Cluster expansion of a lattice gas on the simple cubic lattice: how to share the energy among clusters

The infinite simple cubic lattice consists of the integer points (x, y, z), with metric R² = x² + y² + z². Each site has an occupation n = 0 or 1, and H = Σ V nᵢnⱼ + Σ W nᵢnⱼnₖ + Σ Y nᵢnⱼnₖnₗ − Σ μ nᵢ, counting each pair once, with couplings labelled by symmetry class. W₁ acts on every image of the right triangle (0,0,0), (1,0,0), (0,1,0) (12 per site). W₂ acts on every image of the straight row (0,0,0), (1,0,0), (2,0,0) (3 per site). W₃ acts on every image of the right triangle (0,0,0), (1,1,0), (0,0,1) (24 per site). Y acts on every image of the square (0,0,0), (1,0,0), (0,1,0), (1,1,0) (3 per site).

class | R² | example | pairs per site
1 | 1 | (0,0,0) to (1,0,0) | 3
2 | 2 | (0,0,0) to (1,1,0) | 6

Bound the ground-state energy per site, E₀, for (V₁, V₂, W₁, W₂, W₃, Y, μ) = (12, 8, −4, 2, 1, −3, 54), (8, 3, −2, 1, 1, 2, 44) and (−12, −3, 3, 3, 1, −4, 29).

With spatial averages θ = ⟨n⟩, P = ⟨nᵢnⱼ⟩, T = ⟨nᵢnⱼnₖ⟩ and U = ⟨nᵢnⱼnₖnₗ⟩, the energy per site is E = 3V₁P₁ + 6V₂P₂ + 12W₁T₁ + 3W₂T₂ + 24W₃T₃ + 3YU − μθ. If a cluster's energy ε averages to E over its symmetry images, then E₀ ≥ min ε. Equal shares divide each coefficient by the number of such terms in the cluster. Optimized shares, from a linear program, move weight between terms that are congruent under the lattice's symmetries. Consistent marginals also allow differences of congruent products that are not in H, which average to zero too. Every bound is checked exactly on all states. The clusters need not be nested, and a site's letter also stands for its value.

sites | cluster | terms in θ, P₁, P₂, T₁, T₂, T₃, U | states up to symmetry
6 | a (−1,0,0), b (0,0,0), c (1,0,0), d (0,1,0), e (0,0,1), f (0,1,1) | 6, 6, 6, 8, 1, 6, 1 | 36
10 | a (0,0,−1), b (1,0,−1), c (0,−1,0), d (1,−1,0), e (0,0,0), f (1,0,0), g (0,1,0), k (1,1,0), l (0,0,1), m (1,0,1) | 10, 13, 16, 24, 4, 32, 4 | 123
12 | a (0,0,0), b (1,0,0), c (2,0,0), d (0,1,0), e (1,1,0), f (2,1,0), g (0,0,1), k (1,0,1), l (2,0,1), m (0,1,1), o (1,1,1), p (2,1,1) | 12, 20, 22, 44, 4, 48, 11 | 378
13 | a (−1,0,−1), b (0,0,−1), c (0,1,−1), d (−1,−1,0), e (0,−1,0), f (−1,0,0), g (0,0,0), k (1,0,0), l (0,1,0), m (1,1,0), o (0,−1,1), p (0,0,1), r (1,0,1) | 13, 18, 24, 36, 3, 48, 6 | 828

The 6-site cluster can be checked by hand. The table below lists its states up to symmetry, with their sums of the terms in θ, P₁, P₂, T₁, T₂, T₃, U, and their energies.
For (12, 8, −4, 2, 1, −3, 54), equal shares for (θ, P₁, P₂, T₁, T₂, T₃, U) are (−9, 6, 8, −6, 6, 4, −9), which gives ε₁ ≥ −29. Adding 9f − (108/19)(d + e) + (63/38)(a + c) − (18/19)b − 6(df + ef) + (357/38)(bd + be) − (129/38)(ab + bc) + (127/19)de − (25/38)(ad + ae + cd + ce) − (77/19)bf + (156/19)def − (39/19)(abd + abe + bcd + bce), which averages to 0, gives ε₁′ ≥ −279/19.
For (8, 3, −2, 1, 1, 2, 44), equal shares are (−22/3, 4, 3, −3, 3, 4, 6), which gives ε₂ ≥ −22. Adding −(116/75)f − (107/30)(d + e) + (68/15)(a + c) − (29/75)b + (13/10)(df + ef) + (239/50)(bd + be) − (152/25)(ab + bc) + (199/25)de − (199/100)(ad + ae + cd + ce) − (59/25)def − (53/50)(bdf + bef) − (193/25)bde + (61/20)(abd + abe + bcd + bce), which averages to 0, gives ε₂′ ≥ −362/25.
For (−12, −3, 3, 3, 1, −4, 29), equal shares are (−29/6, −6, −3, 9/2, 9, 4, −12), which gives ε₃ ≥ −130/3. Adding −(65/6)f + (13/6)(d + e) + (13/2)b + (25/6)(df + ef) − (25/6)(ab + bc) + (13/3)de − (13/12)(ad + ae + cd + ce) − (7/6)def + (bdf + bef) + (29/6)bde − (17/12)(abd + abe + bcd + bce), which averages to 0, gives ε₃′ ≥ −30.

abcdef | sums of its terms | ε₁ | 38ε₁′ | 3ε₂ | 100ε₂′ | 6ε₃ | 12ε₃′
000000 | 0, 0, 0, 0, 0, 0, 0 | 0 | 0 | 0 | 0 | 0 | 0
000001 | 1, 0, 0, 0, 0, 0, 0 | −9 | 0 | −22 | −888 | −29 | −188
000010 | 1, 0, 0, 0, 0, 0, 0 | −9 | −558 | −22 | −1090 | −29 | −32
000011 | 2, 1, 0, 0, 0, 0, 0 | −12 | −558 | −32 | −1448 | −94 | −242
000110 | 2, 0, 1, 0, 0, 0, 0 | −10 | −558 | −35 | −1084 | −76 | −48
000111 | 3, 2, 1, 1, 0, 0, 0 | −13 | −474 | −42 | −1448 | −150 | −240
001000 | 1, 0, 0, 0, 0, 0, 0 | −9 | −279 | −22 | −280 | −29 | −58
001001 | 2, 0, 0, 0, 0, 0, 0 | −18 | −279 | −44 | −1168 | −58 | −246
001010 | 2, 0, 1, 0, 0, 0, 0 | −10 | −558 | −35 | −1269 | −76 | −139
001011 | 3, 1, 1, 0, 0, 1, 0 | −9 | −406 | −33 | −1227 | −117 | −301
001110 | 3, 0, 3, 0, 0, 0, 0 | −3 | −279 | −39 | −1162 | −141 | −204
001111 | 4, 2, 3, 1, 0, 2, 0 | 2 | 109 | −22 | −726 | −167 | −300
010000 | 1, 0, 0, 0, 0, 0, 0 | −9 | −378 | −22 | −772 | −29 | 20
010001 | 2, 0, 1, 0, 0, 0, 0 | −10 | −228 | −35 | −1360 | −76 | −204
010010 | 2, 1, 0, 0, 0, 0, 0 | −12 | −351 | −32 | −984 | −94 | −84
010011 | 3, 2, 1, 1, 0, 0, 0 | −13 | −429 | −42 | −1448 | −150 | −264
010110 | 3, 2, 1, 1, 0, 0, 0 | −13 | 6 | −42 | −1172 | −150 | −60
010111 | 4, 4, 2, 4, 0, 0, 1 | −29 | −558 | −40 | −1448 | −260 | −300
011000 | 2, 1, 0, 0, 0, 0, 0 | −12 | −558 | −32 | −1260 | −94 | −160
011001 | 3, 1, 1, 0, 0, 1, 0 | −9 | −256 | −33 | −1448 | −117 | −336
011010 | 3, 2, 1, 1, 0, 0, 0 | −13 | −558 | −42 | −1366 | −150 | −276
011011 | 4, 3, 2, 2, 0, 2, 0 | −6 | −332 | −28 | −1030 | −158 | −360
011110 | 4, 3, 3, 3, 0, 0, 0 | −12 | −228 | −52 | −1448 | −197 | −264
011111 | 5, 5, 4, 6, 0, 3, 1 | −16 | −336 | −14 | −524 | −235 | −360
101000 | 2, 0, 0, 0, 0, 0, 0 | −18 | −558 | −44 | −560 | −58 | −116
101001 | 3, 0, 0, 0, 0, 0, 0 | −27 | −558 | −66 | −1448 | −87 | −304
101010 | 3, 0, 2, 0, 0, 0, 0 | −11 | −558 | −48 | −1448 | −123 | −246
101011 | 4, 1, 2, 0, 0, 2, 0 | −6 | −254 | −34 | −1006 | −140 | −360
101110 | 4, 0, 5, 0, 0, 0, 0 | 4 | 0 | −43 | −1240 | −206 | −360
101111 | 5, 2, 5, 1, 0, 4, 0 | 17 | 692 | −2 | −4 | −184 | −360
111000 | 3, 2, 0, 0, 1, 0, 0 | −9 | −510 | −33 | −1448 | −105 | −232
111001 | 4, 2, 1, 0, 1, 2, 0 | −2 | −56 | −22 | −1236 | −104 | −360
111010 | 4, 3, 2, 2, 1, 0, 0 | −8 | −537 | −43 | −1448 | −152 | −360
111011 | 5, 4, 3, 3, 1, 4, 0 | 7 | −7 | −5 | −312 | −112 | −348
111110 | 5, 4, 5, 5, 1, 0, 0 | −5 | −234 | −53 | −1424 | −190 | −360
111111 | 6, 6, 6, 8, 1, 6, 1 | 3 | 114 | 21 | 700 | −156 | −312

For (12, 8, −4, 2, 1, −3, 54), take particles only where z ≡ 0 mod 2 (2-site cell, space group P4/mmm). Its moments (θ, P₁, P₂, T₁, T₂, T₃, U) are (1/2, 1/3, 1/6, 1/6, 1/3, 0, 1/6), so E₀ ≤ −29/2. The table gives a lowest state of each cluster under equal shares, and its lower bounds. Gaps, in brackets, are relative to the ordering energy (a uniformly random configuration’s energy minus this one’s), −141/16 + 29/2 = 91/16. An entry “same” repeats the bound to its left.

sites | lowest state | equal | optimized | marginals
6 | 010111 | −29 (255%) | −279/19 (3.2%) | same
10 | 0110001001 | −108/5 (125%) | −276/19 (0.46%) | −29/2
12 | 101101101101 | −1278/55 (154%) | −29/2 | same
13 | 0011010100001 | −218/13 (40%) | −29/2 | same

So E₀ = −29/2. On 6 sites equal shares pick 010111, which, averaged over the cluster's symmetries, gives ⟨abd⟩ = 0 but ⟨def⟩ = 1, although these are congruent. On 10 sites optimized shares still allow 0000010101 (8/19), 0000110011 (2/19), 0011001100 (4/19), 0011111100 (1/19) and 0110001001 (4/19), which give ⟨aefl⟩ = 1/38 but ⟨aceg⟩ = 0.

For (8, 3, −2, 1, 1, 2, 44), take particles only at (0,0,0), (1,0,0), (0,1,0), (0,0,1), with periods (2,0,0), (0,2,0), (0,0,2) (8-site cell, space group Pm-3m). Its moments are (1/2, 1/4, 1/4, 1/8, 1/4, 0, 0), so E₀ ≤ −55/4. Gaps, in brackets, are relative to the ordering energy, −43/4 + 55/4 = 3.

sites | lowest state | equal | optimized | marginals
6 | 101001 | −22 (275%) | −362/25 (24%) | same
10 | 0110001001 | −88/5 (128%) | −55/4 | same
12 | 101101101101 | −296/15 (199%) | −55/4 | same
13 | 1011010101101 | −431/26 (94%) | −454/33 (0.25%) | −55/4

So E₀ = −55/4. On 6 sites equal shares pick 101001, which gives ⟨d⟩ = 0 but ⟨f⟩ = 1.

For (−12, −3, 3, 3, 1, −4, 29), take vacancies only where x + y − z ≡ 0 mod 4 (4-site cell, space group R-3m). Its moments are (3/4, 1/2, 5/8, 3/8, 1/4, 3/8, 1/4), so E₀ ≤ −117/4. Gaps, in brackets, are relative to the ordering energy, −161/8 + 117/4 = 73/8.

sites | lowest state | equal | optimized | marginals
6 | 010111 | −130/3 (154%) | −30 (8.2%) | same
10 | 1111001111 | −2033/65 (22%) | −89/3 (4.6%) | same
12 | 101101101111 | −735/22 (46%) | −30 (8.2%) | same
13 | 1111110111111 | −891/26 (55%) | −30 (8.2%) | −564/19 (4.8%)

So −89/3 ≤ E₀ ≤ −117/4. On 6 sites equal shares pick 010111, which gives ⟨ab⟩ = 0 but ⟨df⟩ = 1. On 13 sites optimized shares still allow 0100111110010 (1/12), 0111110110011 (1/8), 0111110111111 (1/8), 0111111011101 (1/2) and 1011011011111 (1/6), which give ⟨abegk⟩ = 1/12 but ⟨abceg⟩ = 1/6.

The linear programs for the two largest clusters took 0.2 s on 12 sites and 0.4 s on 13 sites.